Which operators carry a lower bound: two C–H σ bonds of methaneselenol with its C–H5 bond stretched to 1.40 Å

Methaneselenol (CH₄Se, SMILES C[SeH]), with its C–H5 bond stretched from 1.09 to 1.40 Å. Bond lengths in Å: C–H3 1.09. We keep 4 electrons in 4 localized RHF/def2-SVP orbitals, and freeze the other 40. Filled in the mean field: 1 = σ(C–H3), 2 = σ(C–H5). Empty: 3 = σ*(C–H5), 4 = σ*(C–H3).

Let a_p and b_p remove an up and a down electron from orbital p, and E_pq = a_p†a_q + b_p†b_q. Then H = Σ h_pq E_pq + ½ Σ (pq|rs) (E_pq E_rs − δ_qr E_ps) is defined by these rounded integrals, with h_pq = h_qp and (pq|rs) = (qp|rs) = (rs|pq). Any others are set to zero. That can drop small repulsion integrals, apart from their mean field, which we add to h. With that and the rounding, this H is only a model of the active space. Energies are in millihartree.
h11 = −2139, h22 = −1879, h33 = −1384, h44 = −1250, h12 = −113, h13 = −47, h14 = −148, h23 = −192, h24 = −46, h34 = −39
(11|11) = 704, (11|22) = 375, (11|33) = 396, (11|44) = 635, (22|22) = 590, (22|33) = 561, (22|44) = 376, (33|33) = 579, (33|44) = 398, (44|44) = 629
(12|12) = 15, (13|13) = 21, (14|14) = 151, (23|23) = 156, (24|24) = 16, (34|34) = 20
(11|12) = 8, (11|14) = 3, (11|23) = 106, (11|24) = 27, (11|34) = 7, (22|12) = 23, (22|13) = 27, (22|14) = 78, (22|23) = −3, (22|24) = 4, (22|34) = 7, (33|12) = 16, (33|13) = 21, (33|14) = 91, (33|23) = −2, (44|12) = 4, (44|13) = −2, (44|14) = −8, (44|23) = 109, (44|24) = 20, (44|34) = 2
(12|13) = 16, (12|14) = 11, (12|23) = 7, (12|24) = 12, (12|34) = 13, (13|14) = 6, (13|23) = −2, (13|24) = 12, (13|34) = 17, (14|23) = 41, (14|24) = −8, (14|34) = −7, (23|24) = 4, (23|34) = −5, (24|34) = 16

E₀ is the lowest energy of this finite-basis H for 4 electrons with total spin 0. ⟨H⟩ is linear in the moments γ_pq = ⟨E_pq⟩ and Γ(pq|rs) = ⟨E_pq E_rs⟩ − δ_qr γ_ps, the spin-free one- and two-electron reduced density matrices (RDMs). As H is real, we can take the state to be real, with γ_pq = γ_qp and Γ(pq|rs) = Γ(rs|pq) = Γ(qp|sr). Minimizing ⟨H⟩ over all values of the moments that meet a chosen set of necessary conditions is a semidefinite program, and gives a lower bound (the variational 2-RDM method, or bootstrap).

Our operators are the excitations E_pq, the triplet excitations M_pq = √6 b_p†a_q, the singlet pairs S_pq = b_q a_p + b_p a_q, the triplet pairs T_pq = √6 a_q a_p, the hole pairs S† and T†, and c_p = √2 a_p and c†. The square roots only clear fractions. Averaging a state over all directions of its spin leaves γ and Γ unchanged, so we always do so, for trial states too. Then γ and Γ determine the averages of our operators' products. Normal ordering gives
⟨E_pq†E_rs⟩ = δ_pr γ_qs + Γ(qp|rs)
⟨M_pq†M_rs⟩ = 3δ_pr γ_qs − Γ(qp|rs) − 2Γ(qs|rp)
⟨S_pq†S_rs⟩ = Γ(pr|qs) + Γ(ps|qr)
⟨T_pq†T_rs⟩ = Γ(pr|qs) − Γ(ps|qr)
For holes, add 2δ_pq w_rs + 2δ_rs w_pq − δ_ps w_rq − δ_rq w_ps to each Γ(pq|rs), where w = δ − γ.

The N-representability conditions that we impose are:
- Sum rules, two for the number of electrons and one for the total spin: R = Σ γ_pp − 4, R_pq = Σ_r Γ(pq|rr) − 3γ_pq and V_pq = Σ_r Γ(pr|rq) are zero.
- Box bounds: 0 ≤ γ_pp ≤ 2, 0 ≤ Γ(pp|qq) ≤ 4, and any other γ is within ±1 and Γ within ±2.
- ⟨A†A⟩ ≥ 0 for each single operator A above.
- The square O†O has ⟨O†O⟩ ≥ 0 for every real combination O of the operators in a chosen basis, so that their moment matrix ⟨A†B⟩ is positive semidefinite. It has a block for each type of operator, and the constant 1 counts as type E. Complete blocks give the P (S, T), Q (S†, T†) and G (E, M) conditions.

This H is small enough to diagonalize, so we do that first. To make a trial state, we take the main kets of the exact lowest state, and optimize and round their amplitudes. This trial state, which we don't normalize, gives an upper bound. In its kets, pq creates the singlet pair a_p†b_q† + a_q†b_p†, and pp creates a_p†b_p†.
ψ = 100|11 22⟩ − 14|11 33⟩ − 9|22 44⟩ − 2|14 23⟩ − |12 33⟩ − |12 44⟩ − |13 24⟩ − |22 33⟩ + |33 44⟩
Its energy is U ≈ −5310.753, and its correlation energy, counted from its first ket, is 39. The orbitals hold 1.98, 1.96, 0.04 and 0.02 electrons. By the gap we mean U minus the lower bound, and by a gain or loss a rise or fall of the lower bound. We also use E₀ to judge our progress and decide when to stop.

We start with all 73 operators in the basis. The bound is then −5312.096, and the gap is 1.343. Adding the T1 and T2 conditions as well, ⟨O†O + OO†⟩ ≥ 0 for every cubic O, would leave 0.350. The question is which of our operators the bound needs, if we let the gap grow to a limit of about 8.5. Choices are made before rounding, and ties or very near ties are broken arbitrarily. Gains, losses and computed bounds follow from the rounded gaps, so a very small gain or loss shows as zero. Moments, matrix entries, weights and other diagnostics are each rounded from unrounded values, so they can disagree in the last digits, or show as zero when small. Numbers are computed in floating point unless they are called proved. Proved bounds are rounded outwards, and the windows between them come from the printed numbers, as do percentages. By the minimizer we mean the optimal moments, taken near their analytic centre if they aren't unique.

Leaving aside the smallest blocks:
block | operators | gap without it | gap with no other block
E | 17 | 32.1 | 34.5
M | 16 | 3.79 | 36.9
S | 10 | 2.312 | 599
S† | 10 | 2.450 | 517
T | 6 | 1.343 | 4223
T† | 6 | 1.343 | 4223

The dual solution is a certificate: it writes ⟨H⟩ as the bound plus nonnegative terms, such as weighted squares. A term's slack is its value in ψ, so the slacks add up to the gap and show where the bound, or ψ, falls short. In a tight certificate, an operator's square can therefore have a large weight only if the operator nearly annihilates ψ. A certificate's split into squares isn't unique, so squares that we quote in different places can come from different splits.

These are some of the certificate's main squares:
weight | operator | slack
428 | E14 + 0.12 E23 + 0.09 E41 + 0.08 E13 + … | 0.11
326 | E22 + 0.99 E33 + 0.31 E12 − 2 + … | 0.58
267 | E23 + 0.15 E32 + 0.11 E12 + 0.09 E24 + … | 0.16
89 | M14 + 0.54 M44 + 0.52 M11 + 0.15 M23 + … | 0.12
24 | M23 − 0.37 M44 + 0.34 M22 − 0.15 M32 + … | 0.03
To see why E14 and E41 go together, note that E14|22 44⟩ = E41|11 22⟩. These kets have amplitudes −9 and 100 in ψ, so they cancel in E14 + 0.09 E41. Its square averages to 0.0020 in ψ, against 0.018 for E14 alone.
The sum E22 + E33 counts the electrons in σ(C–H5) and σ*(C–H5) together, and that number fluctuates much less than its parts: its variance is 0.00078 in ψ, against 0.077 for E22 alone.
Note that E23|11 33⟩ = E32|11 22⟩. These kets have amplitudes −14 and 100 in ψ, so they cancel in E23 + 0.14 E32. Its square averages to 0.0020 in ψ, against 0.040 for E23 alone.

Losses from leaving out sum rules instead: the R_pp → 0.000; the other R_pq → 0.000; the spin rules → 0.087; all but R → 0.099.

We first remove the whole of blocks T, c and c†, which leaves a gap of 1.343. We then try removing each operator in turn, and drop E11, E44, M21, M33, M34, M43, S13, S24, S12†, S13†, S24†, S34†, T12† and T34†, which add little. That leaves a gap of 1.368. From here we remove one operator at a time. Removing an operator is like adding an infinite ε to its diagonal entry in the moment matrix. As ε grows, the bound falls at the rate Z, the operator's diagonal entry in the certificate's Gram matrix. But Z shrinks as other operators take over, at first over the range r = −Z/(dZ/dε). So Zr is a rough guide to the loss. It is usually too low, and far too low if the others can't take over fully. One extra solve gives Z and r for every operator, from the interior-point solver's Hessian on the central path at a barrier weight of gap/200. The first time, we try every removal by solving again. After that we try the four with the least Zr, five at random, and those that lost least when last tried. We take the one that loses least, and the tables show it with a random sample of the others that we tried.

Next we remove these, with the gap after each: S12 → 1.379; T24† → 1.391; T13† → 1.402; M31 → 1.427.

With 41 operators left, the gap is 1.427. We try 11 removals, and show 6.
operator | Z | r | Zr | loss
E13 | 36 | 0.0022 | 0.079 | 0.600
E22 | 311 | 0.014 | 4.4 | 3.57
M12 | 0.60 | 0.045 | 0.027 | 0.052
M13 | 2.1 | 0.0066 | 0.014 | 0.041
M24 | 1.4 | 0.0088 | 0.012 | 0.103
S14† | 9.0 | 0.0016 | 0.014 | 0.054
We remove M13, which moves an electron from σ*(C–H5) to σ(C–H3) and flips its spin.
The new minimizer has Γ(11|13) = −0.0020 (0.0000 in ψ; coefficient 0 in ⟨H⟩). For A = M11, B = M22 and C = M13,
⟨A†A⟩ = 3γ11 − 3Γ(11|11) = 0.0037
⟨A†B⟩ = −Γ(11|22) − 2Γ(12|21) = −0.0036, ⟨B†B⟩ = 3γ22 − 3Γ(22|22) = 0.0036
⟨A†C⟩ = 3γ13 − 3Γ(11|13) = 0.0039, ⟨B†C⟩ = −2Γ(12|23) − Γ(13|22) = 0.0041, ⟨C†C⟩ = 3γ33 − 2Γ(11|33) − Γ(13|31) = 0.010
So O = A + B − 0.6C has ⟨O†O⟩ = −0.0059, against 0.0038 in ψ.

With 40 operators left, the gap is 1.468. We try 9 removals, and show 7.
operator | Z | r | Zr | loss
E14 | 388 | 0.018 | 7.0 | 15.62
E41 | 3.9 | 1.3 | 5.1 | 9.83
M24 | 1.6 | 0.011 | 0.018 | 0.152
M32 | 1.2 | 0.29 | 0.35 | 2.45
M42 | 0.0089 | 5.1 | 0.045 | 0.057
S14† | 7.5 | 0.0019 | 0.014 | 0.043
S23† | 9.0 | 0.0017 | 0.015 | 0.121
We remove S14†, which puts a singlet pair into σ(C–H3) and σ*(C–H3).
The new minimizer has Γ(12|42) = −0.0029 (0.0000 in ψ; coefficient 24 in ⟨H⟩, counting every term with this moment) and Γ(23|23) = −0.289 (−0.274 in ψ; coefficient 156 in ⟨H⟩). For A = S22†, B = S14† and C = S33†,
⟨A†A⟩ = 4 − 4γ22 + 2Γ(22|22) = 0.086
⟨A†B⟩ = 2Γ(12|42) = −0.0058, ⟨B†B⟩ = 2 − γ11 − γ44 + Γ(11|44) + Γ(14|41) = 0.002
⟨A†C⟩ = 2Γ(23|23) = −0.578, ⟨B†C⟩ = 2Γ(13|43) = 0.000, ⟨C†C⟩ = 4 − 4γ33 + 2Γ(33|33) = 3.91
So O = A + 0.9B + 0.15C has ⟨O†O⟩ = −0.0082, against 0.0022 in ψ.

Next we remove M42, which leaves a gap of 1.560.

With 38 operators left, the gap is 1.560. We try 11 removals, and show 5.
operator | Z | r | Zr | loss
M12 | 0.94 | 0.049 | 0.046 | 0.090
M22 | 11 | 0.0044 | 0.048 | 0.098
M23 | 51 | 0.0063 | 0.32 | 1.86
M24 | 1.8 | 0.012 | 0.022 | 0.189
S44 | 15 | 0.0032 | 0.048 | 1.082
We remove M12, which moves an electron from σ(C–H5) to σ(C–H3) and flips its spin.
The new minimizer has Γ(12|22) = 0.0054 (0.0019 in ψ; coefficient 46 in ⟨H⟩). For A = M22 and B = M12,
⟨A†A⟩ = 3γ22 − 3Γ(22|22) = 0.0027
⟨A†B⟩ = −3Γ(12|22) = −0.0161, ⟨B†B⟩ = 3γ22 − 2Γ(11|22) − Γ(12|21) = 0.043
So O = A + 0.4B has ⟨O†O⟩ = −0.0033, against 0.0077 in ψ.

With 37 operators left, the gap is 1.650. We try 12 removals, and show 7.
operator | Z | r | Zr | loss
E13 | 17 | 0.0027 | 0.046 | 7.79
E34 | 22 | 0.034 | 0.75 | 1.81
E43 | 14 | 0.061 | 0.85 | 2.23
M22 | 16 | 0.0048 | 0.077 | 0.175
M32 | 1.3 | 0.37 | 0.48 | 2.55
S23 | 25 | 0.0047 | 0.12 | 0.449
S23† | 5.6 | 0.0035 | 0.020 | 0.160
We remove S23†, which puts a singlet pair into σ(C–H5) and σ*(C–H5). That makes the constant matter more: its loss rises from 12.55 to 16.44.
The new minimizer has Γ(12|13) = −0.007 (0.000 in ψ; coefficient 32 in ⟨H⟩). For A = S11†, B = S23† and C = S44†,
⟨A†A⟩ = 4 − 4γ11 + 2Γ(11|11) = 0.034
⟨A†B⟩ = 2Γ(12|13) = −0.015, ⟨B†B⟩ = 2 − γ22 − γ33 + Γ(22|33) + Γ(23|32) = 0.002
⟨A†C⟩ = 2Γ(14|14) = −0.36, ⟨B†C⟩ = 2Γ(24|34) = 0.00, ⟨C†C⟩ = 4 − 4γ44 + 2Γ(44|44) = 3.96
So O = A + B + 0.1C has ⟨O†O⟩ = −0.026, against 0.0028 in ψ.

With 36 operators left, the gap is 1.810. We try 10 removals, and show 7.
operator | Z | r | Zr | loss
E12 | 39 | 0.053 | 2.1 | 5.46
E31 | 0.052 | 1.8 | 0.094 | 0.224
E41 | 4.0 | 1.4 | 5.6 | 9.87
M22 | 11 | 0.0042 | 0.046 | 0.112
S44 | 15 | 0.0033 | 0.050 | 1.004
S22† | 19 | 0.0021 | 0.040 | 0.971
T14† | 17 | 0.0050 | 0.085 | 0.095
We remove T14†, which puts a triplet pair into σ(C–H3) and σ*(C–H3).
The new minimizer has γ33 = 0.046 (0.040 in ψ) and Γ(12|43) = −0.005 (−0.001 in ψ; coefficient 26 in ⟨H⟩). For A = T23† and B = T14†,
⟨A†A⟩ = 6 − 3γ22 − 3γ33 + Γ(22|33) − Γ(23|32) = 0
⟨A†B⟩ = Γ(12|43) − Γ(13|42) = −0.008, ⟨B†B⟩ = 6 − 3γ11 − 3γ44 + Γ(11|44) − Γ(14|41) = 0.002
So O = A + 0.9B has ⟨O†O⟩ = −0.013, against 0.0015 in ψ.

Next we remove T23†, which leaves a gap of 1.905.

With 34 operators left, the gap is 1.905. We try 10 removals, and show 9.
operator | Z | r | Zr | loss
E22 | 335 | 0.019 | 6.4 | 69.1
E24 | 43 | 0.022 | 0.95 | 1.92
E31 | 0.040 | 2.5 | 0.10 | 0.267
E42 | 0.11 | 5.8 | 0.64 | 0.982
M11 | 44 | 0.0092 | 0.40 | 0.419
M22 | 7.5 | 0.0042 | 0.032 | 0.082
M24 | 1.1 | 0.022 | 0.024 | 0.222
M41 | 1.0 | 1.3 | 1.3 | 1.77
S44 | 15 | 0.0033 | 0.050 | 1.015
We remove M22, which flips the spin in σ(C–H5).
The new minimizer has this moment matrix. For A = M11 and B = M22,
⟨A†A⟩ = 3γ11 − 3Γ(11|11) = 0.004
⟨A†B⟩ = −Γ(11|22) − 2Γ(12|21) = −0.017, ⟨B†B⟩ = 3γ22 − 3Γ(22|22) = 0.004
So O = A + B has ⟨O†O⟩ = −0.026, against 0.0023 in ψ.

With 33 operators left, the gap is 1.987. We try 13 removals, and show 7.
operator | Z | r | Zr | loss
E22 | 336 | 0.019 | 6.4 | 72.5
E31 | 0.043 | 2.5 | 0.11 | 0.275
M24 | 0.59 | 0.038 | 0.022 | 0.184
M44 | 49 | 0.010 | 0.49 | 0.547
S14 | 61 | 0.0064 | 0.39 | 0.946
S22† | 28 | 0.0036 | 0.10 | 1.16
S33† | 0.75 | 0.18 | 0.14 | 1.12
We remove M24, which moves an electron from σ*(C–H3) to σ(C–H5) and flips its spin.
The new minimizer has Γ(12|44) = −0.021 (0.003 in ψ; coefficient 8 in ⟨H⟩). For A = M14, B = M24 and C = M41,
⟨A†A⟩ = 3γ44 − 2Γ(11|44) − Γ(14|41) = 0.050
⟨A†B⟩ = −2Γ(12|44) − Γ(14|42) = 0.044, ⟨B†B⟩ = 3γ44 − 2Γ(22|44) − Γ(24|42) = 0.04
⟨A†C⟩ = −3Γ(14|14) = 0.54, ⟨B†C⟩ = −3Γ(14|24) = −0.10, ⟨C†C⟩ = 3γ11 − 2Γ(11|44) − Γ(14|41) = 5.94
So O = A − 0.7B − 0.1C has ⟨O†O⟩ = −0.055, against 0.0028 in ψ.

With 32 operators left, the gap is 2.171. We try 12 removals, and show 8.
operator | Z | r | Zr | loss
E14 | 381 | 0.028 | 11 | 65.8
E31 | 0.058 | 2.4 | 0.14 | 0.316
E34 | 24 | 0.019 | 0.46 | 3.49
M11 | 34 | 0.0066 | 0.22 | 0.325
S23 | 56 | 0.0061 | 0.34 | 0.87
S33 | 19 | 0.0031 | 0.059 | 0.85
S44 | 21 | 0.0029 | 0.061 | 0.84
S22† | 26 | 0.0028 | 0.073 | 1.23
We remove E31, which moves an electron from σ(C–H3) to σ*(C–H5). That makes S33 matter more: its loss rises from 0.85 to 1.22.
The new minimizer has Γ(23|23) = −0.294 (−0.274 in ψ; coefficient 156 in ⟨H⟩) and Γ(13|23) = 0.06 (0.02 in ψ; coefficient −4 in ⟨H⟩). For A = E23, B = E14, C = E32 and D = E31,
⟨A†A⟩ = γ33 + Γ(23|32) = 0.0468
⟨A†B⟩ = Γ(14|32) = 0.0164, ⟨B†B⟩ = γ44 + Γ(14|41) = 0.019
⟨A†C⟩ = Γ(23|23) = −0.2944, ⟨B†C⟩ = Γ(14|23) = −0.069, ⟨C†C⟩ = γ22 + Γ(23|32) = 1.95
⟨A†D⟩ = Γ(13|23) = 0.055, ⟨B†D⟩ = Γ(13|14) = −0.054, ⟨C†D⟩ = γ12 + Γ(13|32) = 0.00, ⟨D†D⟩ = γ11 + Γ(13|31) = 1.94
So O = A − 0.4B + 0.13C − 0.04D has ⟨O†O⟩ = −0.0027, against 0.0020 in ψ.

Next we remove these, with the gap after each: M11 → 2.887; S44† → 3.45.

With 29 operators left, the gap is 3.45. We try 13 removals, and show 7.
operator | Z | r | Zr | loss
E22 | 288 | 0.030 | 8.6 | 198.6
M14 | 131 | 0.046 | 6.0 | 5.10
S11 | 0.37 | 0.89 | 0.33 | 1.51
S14 | 60 | 0.0082 | 0.49 | 0.98
S22 | 1.0 | 0.30 | 0.30 | 1.98
S44 | 21 | 0.0066 | 0.14 | 1.95
S33† | 1.2 | 0.37 | 0.44 | 0.90
We remove S33†, which puts a singlet pair into σ*(C–H5).
The new minimizer has Γ(12|12) = −0.022 (0.003 in ψ; coefficient 15 in ⟨H⟩), Γ(13|13) = −0.09 (−0.02 in ψ; coefficient 21 in ⟨H⟩), γ11 = 1.978, γ22 = 1.951, γ33 = 0.05, Γ(11|11) = 1.976, Γ(22|22) = 1.949, Γ(23|23) = −0.301 and Γ(33|33) = 0.05. For O = S22† + 0.8 S11† + 0.2 S33†,
⟨O†O⟩ = [4 − 4γ22 + 2Γ(22|22)] + 0.64[4 − 4γ11 + 2Γ(11|11)] + 0.04[4 − 4γ33 + 2Γ(33|33)] + 3.2Γ(12|12) + 0.8Γ(23|23) + 0.64Γ(13|13) = 0.094 + 0.026 + 0.156 − 0.070 − 0.241 − 0.058 = −0.093, against 0.031 in ψ.

Next we remove these, with the gap after each: S11† → 4.35; S22† → 4.35.

With 26 operators left, the gap is 4.35. We try 10 removals, and show 5.
operator | Z | r | Zr | loss
E13 | 56 | 0.012 | 0.67 | 119.7
E41 | 4.1 | 1.3 | 5.3 | 10.60
M44 | 15 | 0.0030 | 0.045 | 12.05
S14 | 30 | 0.0073 | 0.22 | 0.34
S34 | 7.3 | 0.022 | 0.16 | 0.87
We remove S14, which takes a singlet pair from σ(C–H3) and σ*(C–H3). That makes E22 matter more: its loss rises from 233.2 to 337.
The new minimizer has Γ(13|44) = 0.017 (0.000 in ψ; coefficient −4 in ⟨H⟩) and Γ(12|43) = −0.011 (−0.001 in ψ; coefficient 26 in ⟨H⟩). For A = S14, B = S23 and C = S34,
⟨A†A⟩ = Γ(11|44) + Γ(14|41) = 0.004
⟨A†B⟩ = Γ(12|43) + Γ(13|42) = −0.011, ⟨B†B⟩ = Γ(22|33) + Γ(23|32) = 0.006
⟨A†C⟩ = Γ(13|44) + Γ(14|43) = 0.018, ⟨B†C⟩ = Γ(23|34) + Γ(24|33) = 0.007, ⟨C†C⟩ = Γ(33|44) + Γ(34|43) = 0.017
So O = A + 0.7B − 0.7C has ⟨O†O⟩ = −0.032, against 0.0031 in ψ.

Next we remove S23, which leaves a gap of 4.87.

With 24 operators left, the gap is 4.87. We try 9 removals, and show 6.
operator | Z | r | Zr | loss
1 | 1410 | 0.053 | 75 | 250.6
E24 | 104 | 0.022 | 2.3 | 98.6
E42 | 0.23 | 2.3 | 0.53 | 1.10
M44 | 13 | 0.0033 | 0.043 | 56.0
S34 | 4.9 | 0.012 | 0.059 | 0.74
S44 | 27 | 0.0049 | 0.13 | 1.47
We remove S34, which takes a singlet pair from σ*(C–H5) and σ*(C–H3). That makes E41 matter more: its loss rises from 12.18 to 34.7.
The new minimizer has Γ(33|34) = −0.028 (−0.001 in ψ; coefficient 0 in ⟨H⟩), Γ(22|22) = 1.95, Γ(23|23) = −0.30, Γ(23|24) = −0.02, Γ(33|33) = 0.052, Γ(33|44) = 0.01 and Γ(34|43) = −0.01. For O = S34 + 0.9 S33 + 0.2 S22,
⟨O†O⟩ = [Γ(33|44) + Γ(34|43)] + 1.62Γ(33|33) + 0.08Γ(22|22) + 3.6Γ(33|34) + 0.8Γ(23|24) + 0.72Γ(23|23) = 0.000 + 0.084 + 0.156 − 0.101 − 0.016 − 0.216 = −0.093, against 0.022 in ψ.

Next we remove S44, which leaves a gap of 6.53.

Every removal that we try now would take the gap past our limit, so we stop. A check of all the removals shows that the cheapest, of M32, would raise it to 9.29. We end with these 22 operators, for which the bound is −5317.28 and the gap is 6.53:
Block E: all but E11, E31 and E44
Block M: M14, M23, M32, M41, M44
Block S: S11, S22, S33

Losses don't add. Two operators that can stand in for each other lose more together than the sum, and two that need each other lose less. We try a random 40 of the 174 pairs that share an orbital or a block. These are the three that lose most relative to the sum, the two that lose least, and three more at random:
A | B | without A | without B | without both
1 | E22 | 288.9 | 417 | 510
E13 | M23 | 477 | 5.21 | 482
E14 | E41 | 146.7 | 34.4 | 523
E23 | E32 | 87.1 | 27.7 | 318
E23 | E33 | 87.1 | 422 | 490
E23 | M23 | 87.1 | 5.21 | 188.6
E23 | M32 | 87.1 | 2.76 | 96.0
M14 | M32 | 20.12 | 2.76 | 22.18

For comparison, a greedy search upwards from an empty basis picks these, with the gap after each: S12, S13, S24 and S34 → 2674; S11, S14 and S44 → 1692; S23 → 1424; S33 → 1176; S22 → 599; E21 and E34 → 491; E14 → 430; E32 → 288.9; E24 → 221.5; E33 → 135.7; E12 → 108.9; E13 → 85.1; E11 and E22 → 42.4; E23 → 20.13; E41 → 9.37.

For a proof in whole numbers, we take the conditions that we chose, and leave out operators or split blocks wherever that loses little. We then search for whole numbers near their sum-of-squares certificate for 20⟨H⟩, by lattice reduction and simulated annealing, having found nothing good enough for 2⟨H⟩, 4⟨H⟩ or 10⟨H⟩. Each Gram matrix Z below is given by its lower triangle. It is positive semidefinite, since in Gaussian elimination every pivot is positive, and so Σ Z_AB ⟨A†B⟩ ≥ 0.

1: 27873
E14: −2856 7538
E22: −13945 1431 6977
E33: −13041 1675 6523 6168
E23: 2949 1199 −1479 −1472 4153
E24: 517 −226 −250 −453 175 2182
E13: −1157 220 580 420 −120 240 1270
E12: −3381 315 1685 1510 129 236 829 1254
E34: 1600 −187 −805 −743 −100 692 340 281 1238
E21: 2760 116 −1385 −1270 90 181 320 118 664 681
E43: −1612 −140 805 703 63 284 281 482 200 −21 254
E32: 383 444 −192 −179 684 25 −40 10 −23 11 0 122
E41: −258 805 129 145 252 −34 120 104 0 45 7 64 99
E42: 141 −126 −70 −87 55 160 −8 0 36 4 17 5 −14 15
Pivots: 27873, 7245, 0.25, 41, 2590, 1268, 683, 130, 353, 6.0, 9.1, 0.03, 0.16, 0.14

M14: 2402
M23: 435 602
M44: 82 −72 175
M41: −235 −43 −9 23
M32: −81 −104 12 8 18
Pivots: 2402, 523, 158, 0.001, 0.02

S33: 1851
S22: 282 43
S11: 105 16 6
Pivots: 1851, 0.04, 0.04

Single squares, with |O|² = O†O: 1374|M33|²
Sum rules: −19620 R + 8003 R11 + 160 R12 − 80 R13 − 503 R22 + 4240 R23 + 1080 R24 − 83 R33 + 280 R34 + 8023 R44 − 975 V11 + 160 V12 + 80 V13 + 118 V14 − 660 V22 − 1018 V23 − 280 V24 + 125 V33 − 200 V34 − 1217 V44
Subtract the averages of all these from 20⟨H⟩. For example, these coefficients of 20⟨H⟩ split as follows:
γ12: −4520 = −4040 (E) − 480 (sum rules)
Γ(12|21): 300 = 1935 (E) − 1635 (sum rules)
Γ(14|14): 3020 = 1610 (E) + 1410 (M)
Γ(14|23): 1640 = 1392 (E) + 248 (M)
Γ(14|32): 1640 = 2526 (E) − 886 (M)
Γ(23|23): 3120 = 1368 (E) + 624 (M) + 1128 (S)
The remainder is −106353 − γ22 + 2Γ(11|14) + 1524Γ(11|44) + 20Γ(33|44) + 9Γ(44|44), which by the box bounds is at least −106359.
So E₀ ≥ −106359/20. The computed bound was −5317.28, so this shorter proof gives up 0.67.

With the trial state, we have proved −5317.95 ≤ E₀ ≤ −5310.75, a window of 7.20, or 18% of ψ's correlation energy. Our earlier diagonalization gave E₀ ≈ −5311.10, so the lower bound is off by 6.85 and the upper by 0.35.